Bosons with three-body repulsion on the diamond lattice at filling 1/2

Each site of the infinite diamond lattice holds any number of bosons, n = b†b. A site has 4 neighbours.
H = −Σ_⟨ij⟩ K_ij + Σ u_i, with K_ij = b_i†b_j + h.c. and u = −½n(n − 1) + (4/3)n(n − 1)(n − 2).
Bound e, the lowest energy per site at mean density ⟨n⟩ = 1/2.

Bounds and percentage ranges are rounded outwards (lower ends down, upper ends up), and the tail's coefficients down. Gaps and other percentages come from the printed numbers.

Anderson's bound writes H as a sum of overlapping cluster Hamiltonians h, each at least its lowest level. A chemical potential handles the density: replacing u by v = u + 4.26n shifts e by 2.13. Each h conserves N = Σ n, so small N can be diagonalized (levels at or near the minimum are rounded down, to certified floors). For the tail of large N, h is bounded by a sum of one-site floors, since ±K_ij ≤ n_i + n_j.
A bond has h = −K₁₂ + ¼(v₁ + v₂). On |1, 1⟩, |2, 0⟩ (symmetrized) it is [2.13, −2; −2, 1.88]. For N = 0…4 the lowest levels are 0, 0.065, 0.001, 0.233, 0.903. For whole n the floor is (1/3)n³ − 1.125n² + (257/300)n ≥ 2n − 4.555 on each end, so h ≥ 2N − 9.11, which is at least 0.89 from N = 5 on. So e ≥ −2.13 + 2 × 0 ≥ −2.130.

For the star of bonds around a site, let h be 0.51u + 2.07n at the centre, plus the mean of 0.49u + 2.05n − 2K over its 4 neighbours. For N = 0…3 the lowest levels are 0, 0.024, 0.004, 0.00007, and none is below 0.031 from there to N = 11. For whole n the floor is 0.68n³ − 2.295n² + 1.685n ≥ 0.7n − 1.77 on the centre and (49/300)n³ − 0.55125n² + 0.40041n ≥ 0.7n − 1.4976 on each of 4 tips, so h ≥ 0.7N − 7.7604, which is at least 0.6396 from N = 12 on. The stars add up to H with u replaced by u + 4.12n, so e ≥ −2.06 + 0 ≥ −2.060.

Trial states bound e from above. The best Gutzwiller product of one-site states that was found has probabilities P(0), P(1), … ≈ 0.598, 0.311, 0.085, 0.006, <0.001, … with |⟨b⟩| = 0.70. From its unrounded amplitudes, on-site energy −0.05164 and hopping −1.97335 give e ≤ −2.024. Products of clusters of 2 sites, holding 1/4 of the bonds, give −2.025. Those of 4 sites, holding 3/8 of the bonds, give −2.026.

In the table, a cluster's bonds first have equal weights within a class, each with its share of its ends. Then each u, n and bond gets its own weight. The chemical potential is optimized for every entry. Sectors up to the listed N are certified one by one, on symmetric states, which hold the lowest level by Perron–Frobenius. A double star is a bond and every bond that touches it. Gaps from the reweighted bounds to −2.026 are relative to T = 1.97, the size of the hopping energy in the cluster product.
clusters | sites | N ≤ | states in the largest sector | e ≥ (equal) | e ≥ (reweighted) | gap | seconds
bonds | 2 | 24 | 13 | −2.129 | −2.129 | 5.2% | 0.07
stars | 5 | 13 | 194 | −2.060 | −2.060 | 1.7% | 0.3
hexagons | 6 | 15 | 1353 | −2.057 | −2.057 | 1.6% | 0.3
double stars | 8 | 19 | 20449 | −2.051 | −2.051 | 1.3% | 7

Once averaged over the lattice's symmetries, a state has the same ⟨n⟩, ⟨u⟩ and ⟨K⟩ throughout each class, and reweighting exploits that. The optimum of the equally weighted double stars has these uncertified averages:
part | averages | its best share of the class's u or K
α: 2 sites of degree 4 | ⟨n⟩ = 0.50, ⟨u⟩ = −0.062 | 0.64
β: 6 sites of degree 1 | ⟨n⟩ = 0.50, ⟨u⟩ = −0.064 | 0.36
1 bond α–α | ⟨K⟩ = 0.99 | 0.27
6 bonds α–β | ⟨K⟩ = 0.99 | 0.73
After reweighting, ⟨u⟩ = −0.062 on sites and ⟨K⟩ = 0.99 on bonds. Leaving the weights of n, of u or of the bonds unoptimized gives −2.051, −2.051 or −2.051. With all weights free, also making equivalent sites agree on every P(n) up to n = 4 adds nothing visible. At the reweighted optimum (−2.051) the 8-site cluster has N = 4, and P(n) ≈ 0.586, 0.332, 0.079, 0.003, <0.001, … on a site of degree 4, against 0.597, 0.312, 0.085, 0.006, <0.001, … in the cluster product. Thus −2.051 ≤ e ≤ −2.026, and the Gutzwiller bound is too high by 0.10% to 1.4% of T.

With the hopping scaled by s, using reweighted hexagons:
s | e ≥ | Gutzwiller e ≤ | its largest |⟨b⟩|
1/4 | −0.583 | −0.564 | 0.68
1/2 | −1.065 | −1.044 | 0.70
3/4 | −1.559 | −1.532 | 0.70
5/4 | −2.555 | −2.519 | 0.70
3/2 | −3.054 | −3.014 | 0.70
2 | −4.052 | −4.007 | 0.70
As e is concave in s, the true hopping energy at s = 1 is at least (−4.052 + 2.026)/1 = −2.026 and at most (−2.026 + 0.583)/0.75 = −1.924.